Ground-state phase diagram of the Ising model on the close-packed bilayer

The infinite close-packed bilayer consists of the integer points (x, y, z) with z = 0 or 1 and x − y ≡ z mod 3, with metric R² = x² + xy + y² + 2z². Each site has a spin σ = ±1, and H = Σ J σᵢσⱼ, counting each pair once, with couplings labelled by symmetry class.

class | R² | example | pairs per site
1 | 3 | (0,0,0) to (1,1,0), Δz = 0 | 3
1′ | 3 | (0,0,0) to (1,0,1), Δz = ±1 | 3/2
3 | 9 | (0,0,0) to (3,0,0), Δz = 0 | 3

Bound the ground-state energy per site, E₀, for all real J₁, J₁′ and J₃.

With spatial averages C = ⟨σᵢσⱼ⟩, the energy per site is E = 3J₁C₁ + (3/2)J₁′C₁′ + 3J₃C₃. An inequality that holds in every state of a small cluster can be averaged over all the cluster's symmetry images. That makes it a linear constraint on these moments in any configuration, periodic or not. Below, a, b, c, … are the values on a cluster's sites, in order, and brackets give the classes of their pairs.

On the triangle a (0,0,0), b (3,0,0), c (1,1,0) [ac, bc in class 1; ab in 3], ⟨(a+b−c)²⟩ = 3 − 4C₁ + 2C₃ ≥ 1, as the sum is odd, so L₁ = 1 − 2C₁ + C₃ ≥ 0.
On the equilateral triangle a (0,0,0), b (3,0,0), c (0,3,0) [all pairs in class 3], (a+b+c)² ≥ 1 gives L₂ = 1 + 3C₃ ≥ 0.
On (0,0,0), (1,1,0), (1,0,1) [ab in 1; ac, bc in 1′], (a+b−c)² ≥ 1 gives L₃ = 1 + C₁ − 2C₁′ ≥ 0.
On the sites of L₃, (a+b+c)² ≥ 1 gives L₄ = 1 + C₁ + 2C₁′ ≥ 0.
On (0,0,0), (1,1,0), (−1,2,0) [all pairs in class 1], (a+b+c)² ≥ 1 gives L₅ = 1 + 3C₁ ≥ 0.
On a (0,0,0), b (1,1,0), c (−1,2,0), d (0,3,0), e (1,0,1), f (0,2,1), add these lines, whose means follow the arrows:
  bc + bd + cd + ef → 4C₁
  −(ae + be + bf + cf) − 2df → −6C₁′
  −2ad → −2C₃
  af − ce → 0, in a further class 2, with R² = 6
Over 2⁶ states the least sum is −4, so L₆ = 2 + 2C₁ − 3C₁′ − C₃ ≥ 0.
On the sites of L₆, add:
  bc + bd + cd + ef → 4C₁
  2df + ae + be + bf + cf → 6C₁′
  −2ad → −2C₃
  ce − af → 0, in class 2
Over 2⁶ states the least sum is −4, so L₇ = 2 + 2C₁ + 3C₁′ − C₃ ≥ 0.

These, with the obvious 1 − C₃ ≥ 0, enclose a polytope with 10 vertices. As E is linear, its least value at a vertex bounds E₀ from below.

vertex | k with Lₖ = 0 | C₁ | C₁′ | C₃ | E
I | 1, 3, 6 | 1 | 1 | 1 | (6J₁ + 3J₁′ + 6J₃)/2
II | 1, 4, 7 | 1 | −1 | 1 | (6J₁ − 3J₁′ + 6J₃)/2
III | 2, 3, 5 | −1/3 | 1/3 | −1/3 | (J₁′ − 2J₁ − 2J₃)/2
IV | 2, 4, 5 | −1/3 | −1/3 | −1/3 | (−2J₁ − J₁′ − 2J₃)/2
V | 5, 6 | −1/3 | 1/9 | 1 | (J₁′ + 18J₃ − 6J₁)/6
VI | 5, 7 | −1/3 | −1/9 | 1 | (18J₃ − 6J₁ − J₁′)/6
VII | 1, 2, 3 | 1/3 | 2/3 | −1/3 | J₁ + J₁′ − J₃
VIII | 1, 2, 4 | 1/3 | −2/3 | −1/3 | J₁ − J₁′ − J₃
IX | 3, 5, 6 | −1/3 | 1/3 | 1/3 | (J₁′ + 2J₃ − 2J₁)/2
X | 4, 5, 7 | −1/3 | −1/3 | 1/3 | (2J₃ − 2J₁ − J₁′)/2

Periodic structures realize these:
I: σ = +1 everywhere.
II: σ = −1 only where z ≡ 0 mod 2 (2-site cell).
III: σ = −1 only where x + y + z ≡ 0 mod 2 (4-site cell).
IV: σ = −1 only where x + y ≡ 0 mod 2 (4-site cell).
V: σ = +1 only where x + y ≡ 0 mod 3 (6-site cell).
VI: σ = −1 only where 3x + z ≡ 0, 4, 7 mod 9 (6-site cell).
VII: σ = −1 only where x − y − z ≡ 0, 1 mod 4 (8-site cell).
VIII: σ = −1 only where x − y + z ≡ 0, 1 mod 4 (8-site cell).
IX: σ = −1 only where y ≡ 0, 1 mod 4 (8-site cell).
X: σ = −1 only where y + 2z ≡ 0, 1 mod 4 (8-site cell).

As all 10 are realized, the bound is always exact. A realized vertex is a ground state wherever no adjacent vertex (in brackets) is lower, for example:
IV: J₁′ ≥ 0 (III), 4J₁ ≥ J₁′ (VIII), J₃ ≥ 0 (X).
V: 3J₁ + J₁′ ≥ 0 (I), J₁′ ≤ 0 (VI), J₁′ ≥ 6J₃ (IX).
VI: 3J₁ ≥ J₁′ (II), J₁′ ≥ 0 (V), J₁′ + 6J₃ ≤ 0 (X).
VII: 4J₁ + J₁′ + 8J₃ ≥ 0 (I), 4J₁ + J₁′ ≤ 0 (III), J₁′ ≤ 0 (VIII).
VIII: 4J₁ + 8J₃ ≥ J₁′ (II), J₁′ ≥ 4J₁ (IV), J₁′ ≥ 0 (VII).
IX: 4J₁ + J₁′ + 2J₃ ≥ 0 (I), J₃ ≤ 0 (III), 6J₃ ≥ J₁′ (V).
X: 4J₁ + 2J₃ ≥ J₁′ (II), J₃ ≤ 0 (IV), J₁′ + 6J₃ ≥ 0 (VI).

The last table starts from the box in which each moment has its own range, and admits the Lₖ by cluster size. It counts the region's vertices and those that a structure realizes. The searches whose results were kept took 0.8 s.

inequalities | vertices | realized | relative volume
none | 8 | 2 | 5.28
up to 3 sites | 8 | 6 | 1.04
up to 6 sites | 10 | 10 | 1.00